Do the charges −1, −1 and 0.95 bind at masses 1, 1 and 4?

In the 3D continuum (ħ = 1), three particles with masses 1, 1 and 4 and charges −1, −1 and 0.95 have
H = p₁²/2 + p₂²/2 + p₃²/8 + 1/r₁₂ − 0.95/r₁₃ − 0.95/r₂₃.
E is the bottom of the spectrum at zero total momentum, with no exchange symmetry imposed.

Final and intermediate bounds are rounded outwards (lower ones down, upper ones up), with their coefficients rounded in the safe direction and the limit on ε down. Percentages come from the printed numbers.

1. The threshold. The atom 13 has reduced mass 0.8 and energy −0.361, so binding means E < −0.361. Far away, particle 2 feels 1/(20r), so any binding has to come from short distances.

2. One exponential. Any state's mean energy bounds E from above. Put r₁₂ = x + y, r₁₃ = x + z, r₂₃ = y + z, with volume r₁₂r₁₃r₂₃ dx dy dz. For the weight exp(−αx − βy − γz), let Π = αβγ. In units of 1/Π³, the overlap (the integral of 1) is 2(α + β + γ)(αβ + αγ + βγ) − 4Π, and the integral of 1/r₁₂ is 2α²β² + (α + β + γ)Π. By parts, ψ = e^(−F) has ⟨p²⟩ = ⟨∇²F⟩/2. Between two exponentials with exponents a, b and a′, b′ at a particle, its p² gives (a + b)(a′ + b′) − (ab′ + a′b)(1 − cos θ), with θ the angle there, and the integral of 1 − cos θ₁ is 4α²(β + γ). Take ψ = exp(−r₁₃/2 − 13r₂₃/2).
ψ² has (α, β, γ) = (1, 13, 14), Π = 182 and overlap 2·28·209 − 4·182 = 10976. 1/r₁₂ gives 2·13² + 5096 = 5434, 1/r₁₃ gives 2·14² + 5096 = 5488 and 1/r₂₃ gives 2·182² + 5096 = 71344.
Then p₁² gives (1/2)·5488 = 2744, p₂² gives (13/2)·71344 = 463736 and p₃² gives (1/2)·5488 + (13/2)·71344 = 466480. The kinetic energy is (1/2)·2744 + (1/2)·463736 + (1/8)·466480 = 291550 and the net attraction is −5434 + 0.95·5488 + 0.95·71344 = 67556.4.
Multiplying the exponents by λ gives ⟨H⟩ ≤ 26.5625λ² − 6.15491λ. At λ ≈ 0.1159, E ≤ −6.15491²/(4·26.5625) ≤ −0.35654. That is 1.2% above −0.361.

3. Two exponentials. Take ψ = φ + χ, with φ = exp(r₁₂ − 11r₁₃ − 4r₂₃) and χ = exp(r₁₂ − 4r₁₃ − 11r₂₃).
φ² has (α, β, γ) = (20, 6, 30), Π = 3600 and overlap 2·56·900 − 4·3600 = 86400. 1/r₁₂ gives 2·120² + 201600 = 230400, 1/r₁₃ gives 2·600² + 201600 = 921600 and 1/r₂₃ gives 2·180² + 201600 = 266400.
Then p₁² gives −230400 + 11·921600 = 9907200, p₂² gives −230400 + 4·266400 = 835200 and p₃² gives 11·921600 + 4·266400 = 11203200. The kinetic energy is (1/2)·9907200 + (1/2)·835200 + (1/8)·11203200 = 6771600 and the net attraction is −230400 + 0.95·921600 + 0.95·266400 = 898200.
φχ has (α, β, γ) = (13, 13, 30), Π = 5070 and overlap 2·56·949 − 4·5070 = 86008. 1/r₁₂ gives 2·169² + 283920 = 341042, 1/r₁₃ gives 2·390² + 283920 = 588120 and 1/r₂₃ gives 2·390² + 283920 = 588120. The three 1 − cos θ give 29068, 29068 and 93600.
Then p₁² gives 30·86008 + 15·29068 = 3016260, p₂² gives 30·86008 + 15·29068 = 3016260 and p₃² gives 225·86008 − 137·93600 = 6528600. The kinetic energy is (1/2)·3016260 + (1/2)·3016260 + (1/8)·6528600 = 3832335 and the net attraction is −341042 + 0.95·588120 + 0.95·588120 = 776386.
χ² mirrors φ², so φχ counts with the relative weight (120/169)³ ≈ 0.3580005. The sums are about 117191 for the norm, 8143580 for the kinetic energy and 1176150 for the attraction.
Multiplying the exponents by λ gives ⟨H⟩ ≤ 69.4899λ² − 10.0361λ. At λ ≈ 0.07221, E ≤ −10.0361²/(4·69.4899) ≤ −0.36236.

4. Bazley's lower bound. Dropping p₃²/8 leaves the masses 1 and 1 around a fixed centre. Without 1/r₁₂ the ground state is exp(−0.95r₁₃ − 0.95r₂₃), at −0.45125 − 0.45125 = −0.9025, and the next level is 0.3384375 higher. The bare ground state has ⟨r₁₂⟩ = 35/(16·0.95) = 175/76, so by Cauchy–Schwarz 1/r₁₂ is at least 1/(175/76) times its projector. That lifts this one state and leaves the next level where it is.
E ≥ −0.9025 + min(1/(175/76), 0.3384375) = −361/640 ≥ −0.56407.

Result: −0.56407 ≤ E ≤ −0.36236. The system is bound by at least 0.36236 − 0.361 = 0.00136, or about 0.38% of the atom's binding energy, which step 2's state missed. A large basis gives −0.36693 (uncertified), so the proof finds about 23% of the binding.
Step 3's state has ⟨1/r₁₂⟩ ≤ 0.218, ⟨1/r₁₃⟩ ≈ 0.496 and ⟨1/r₂₃⟩ ≈ 0.496. So it stays below −0.361 while the coefficient of 1/r₁₂ is under 1 + 0.00136/0.218 ≥ 1.0062. Its symmetry also makes ⟨H⟩ the same for the inverse masses 1 ± ε, whose threshold is −0.45125/(5/4 − ε). Since 5/4 − 0.45125/0.36236 > 0.0046, those bind for all ε ≤ 0.0046.